A lower bound from overlapping impurity models for a C₁₁H₁₁ radical with one hexagon in the Hubbard model

The molecule is C₁₁H₁₁, with the SMILES [CH2]C(=C)C=C1C=CC=CC1=C. Its 11 carbons, numbered in that order, have one π orbital each, and the 11 bonds are 1–2–3, 4–5–…–11, 2–4 and 5–10. The Hamiltonian is H = −t Σ hᵢⱼ + U Σ nᵢ↑nᵢ↓, where hᵢⱼ = Σσ (c†ᵢσ cⱼσ + h.c.) hops along a bond. Here t = 1 and U = 2, so energies are in units of t.

We bound E₀, the lowest energy of this finite lattice model with 11 π electrons, by writing H as small impurity models plus free electrons.

Bounds are rounded outwards (lower ones down, upper ones up, after a tiny safety margin that can shift even round values). Gaps and their percentages come from the printed numbers.

The Hückel levels are ±2.249, ±1.751, ±1.263, ±1.102, ±0.258 and 0, so 11 free electrons leave an open shell, with one in the orbital at 0. The best determinant found gives −8.301 and a Lanczos vector of spin 1/2 over 213,444 determinants gives E₀ ≤ −8.894. The difference, 0.593, serves as the correlation energy.

Let P be the spin-summed density matrix of free electrons at a temperature τ. For τ = 0.5, the best of seven tried for single atoms, the chemical potential is 0.00 and the occupations, each rounded from its full value, are 1.98, 1.94, 1.85, 1.80, 1.25, 1.00, 0.75, 0.20, 0.15, 0.06 and 0.02. In P, atom i is tied to just one other orbital, its bath fᵢ ∝ Σ Pᵢⱼcⱼ over j ≠ i. Since 2n↑n↓ = (n − 1)² + (n − 1), we take from H, for each atom, the two-orbital piece (nᵢ − 1)² − vΣσ(c†ᵢσfᵢσ + h.c.), with fᵢ normalized. What remains has no interaction, and the lowest energies of all the parts add up to a lower bound, although the fᵢ overlap. A piece's lowest energy is 0.5 − √(0.25 + 4v²). Below, fᵢ is row i of 100P, rounded and without its smallest entries, for the first of the equivalent atoms; v is tuned; and the slack is the piece's mean in the symmetry-averaged trial state less its bound.

atoms | fᵢ ∝ | v | energy ≥ | slack
1, 3 | 56c₂ − 8c₅ | 0.23 | −0.1795 | 0.110
2 | 56c₁ + 56c₃ + 48c₄ − 7c₆ − 5c₁₀ + 3c₈ | 0.91 | −1.3875 | 0.068
4 | 52c₅ + 48c₂ − 9c₁₁ − 7c₇ − 5c₉ | 0.34 | −0.3441 | 0.120
5 | 52c₄ + 51c₆ + 43c₁₀ − 14c₈ − 8c₁ − 8c₃ | 0.6 | −0.8001 | 0.074
6 | 58c₇ + 51c₅ − 16c₉ − 7c₂ − 6c₁₁ | 0.46 | −0.5471 | 0.072
7 | 58c₆ + 56c₈ − 14c₁₀ − 7c₄ | 0.52 | −0.6540 | 0.070
8 | 59c₉ + 56c₇ − 14c₅ − 8c₁₁ + 3c₂ | 0.46 | −0.5471 | 0.062
9 | 59c₈ + 50c₁₀ − 16c₆ − 5c₄ | 0.48 | −0.5825 | 0.076
10 | 58c₁₁ + 50c₉ + 43c₅ − 14c₇ − 5c₂ | 0.7 | −0.9867 | 0.063
11 | 58c₁₀ − 9c₄ − 8c₈ − 6c₆ | 0.33 | −0.3281 | 0.103

The 11 pieces add up to at least −6.5362. H's one-body matrix less theirs has eigenvalues e = ±0.975, ±0.475, ±0.165, ±0.122, ±0.002 and 0, and the remainder is Σ e(n − 1) over those orbitals. With 11 electrons Σ e(n − 1) is at least −3.478, so E₀ ≥ −3.478 − 6.5362 = −10.0142. The 11 pieces' slacks add up to 0.928, which is 83% of the 1.1202 between this and the upper bound.

With P unrounded, τ sets how far the baths reach. A piece can also be a bond with its baths (orthogonalized to it and each other), any one-body terms and tuned shares of U. Each bound is found and verified in about 0.1 s for atoms and 0.6 s for bonds, and gaps are shares of the correlation energy.

τ | neighbours' share of Σ Pᵢⱼ², i ≠ j | E₀ ≥ from 11 atoms | gap | E₀ ≥ from 11 bonds | gap
0.1 | 86% | −10.516 | 274% | −9.245 | 59%
0.2 | 91% | −10.211 | 222% | −9.291 | 67%
0.3 | 94% | −10.056 | 196% | −9.296 | 68%
0.5 | 96% | −10.010 | 188% | −9.243 | 59%
0.7 | 98% | −10.081 | 200% | −9.229 | 56%
1 | 99% | −10.201 | 220% | −9.261 | 62%
2 | 99.9% | −10.366 | 248% | −9.350 | 77%

At τ = 0.7, the 14 connected triples with their baths (up to six orbitals, 34 s) give E₀ ≥ −9.074, a gap of 30%. Without baths, the bounds and gaps are −13.247 (734%) for atoms, −11.923 (511%) for bonds, −10.514 (273%) for triples and −9.478 (98%) for connected sets of four. At best, −9.074 ≤ E₀ ≤ −8.894. At other U, the best of those temperatures give:

U | best determinant | E₀ ≤ | τ | E₀ ≥ from atoms | gap | τ | E₀ ≥ from bonds | gap
0.5 | −11.938 | −11.991 | 0.1 | −12.227 | 445% | 0.1 | −12.043 | 98%
1 | −10.649 | −10.850 | 0.2 | −11.415 | 281% | 0.1 | −10.973 | 61%
4 | −5.090 | −6.127 | 1 | −7.757 | 157% | 1 | −6.608 | 46%
8 | −2.696 | −3.500 | 2 | −4.968 | 183% | 2 | −3.904 | 50%